Particular solutions in a notched pentagon

The vertices are A(0, 0), B(9, 1), C(4, 6), D(3, 3) and E(2, 4), anticlockwise. Enclose the lowest eigenvalues of the continuum −∇² with hard walls.

Bounds are rounded outwards (lower ones down, upper ones up), and the relative error ε is rounded up.

In polar coordinates about a corner, with θ = 0 on the next side and continuous across the polygon, write [ν] = J_ν(1.04r) sin νθ. If ν is a multiple of 180°/angle, this vanishes on both adjacent sides. The sum u of the terms below solves −∇²u = 1.04²u exactly, and is fitted to be small on the walls. Every fit starts from an accurate finite-element estimate of the level.

corner | angle | terms | r, θ at (5, 2.5) | value there
A | 57.09° | −0.52[3.153] | 5.590, 20.2° | −0.102
B | 51.34° | 1.58[3.506] | 4.272, 24.4° | 0.639
C | 63.43° | −1.12[2.838] + 1.49[5.675] | 3.640, 34.4° | −0.505
D | 296.57° | 1.14[0.607] − 0.49[1.214] + 0.03[1.821] − 0.18[2.428] − 1.97[3.035] − 0.84[3.642] + 0.45[4.249] − 0.52[4.856] − 0.07[5.463] | 2.062, 211.0° | 0.940
E | 71.57° | −0.09[2.515] + 0.05[5.030] | 3.354, 90.0° | 0.033

side | u at its midpoint, corner by corner | proved bound on its size along the side
AB | 0.138 − 0.115 − 0.021 = 0.002 | 0.023
BC | 0.123 − 0.132 + 0.026 = 0.017 | 0.024
CD | −0.057 + 0.067 + 0.005 = 0.015 | 0.029
DE | −0.1053 − 0.1070 + 0.2006 = −0.0117 | 0.014
EA | −0.3167 − 0.0227 + 0.3481 = 0.0087 | 0.017

On the disc of radius 1.75 about (5, 2.5), the angular mean of u is 1.005 J₀(1.04r), whose square integrates to 1.005²π×1.75²(J₀² + J₁²), with J₀ = 0.328 and J₁ = 0.582 at the rim. So ‖u‖ ≥ 2.08. Then ε = (wall maximum)√area/‖u‖ ≤ 0.029√25/2.08 ≤ 0.070, and Moler–Payne puts a level between 1.04²/(1 ± ε), in [1.01, 1.17]. It is λ₁, since finite elements prove λ₂ ≥ 1.93. Longer sums, with the wavenumber refitted, give:

terms | relative error ε | lower | upper | time
16 | 0.071 | 1.02 | 1.18 | 0.2 s
24 | 0.0051 | 1.084 | 1.096 | 0.3 s
32 | 0.00059 | 1.0891 | 1.0905 | 0.3 s
40 | 8.3×10⁻⁵ | 1.08971 | 1.08990 | 0.4 s
48 | 3.0×10⁻⁵ | 1.089772 | 1.089839 | 0.5 s

With one corner left out and all 32 terms placed at the others, ε is 0.92 without D (ν = 0.607), 0.0027 without B (ν = 3.506), 0.0016 without A (ν = 3.153), 0.0014 without C (ν = 2.838) and 0.0014 without E (ν = 2.515).

Higher levels are enclosed in the same way, and numbered by finite-element bounds on their neighbours.

level | the one before ≤ | the next ≥ | ε, 48 terms | enclosure
2 | 1.09 | 2.68 | 0.00015 | 1.95898 to 1.95958
3 | 1.96 | 3.18 | 4.2×10⁻⁵ | 2.71537 to 2.71560
4 | 2.72 | 4.35 | 7.3×10⁻⁵ | 3.22740 to 3.22788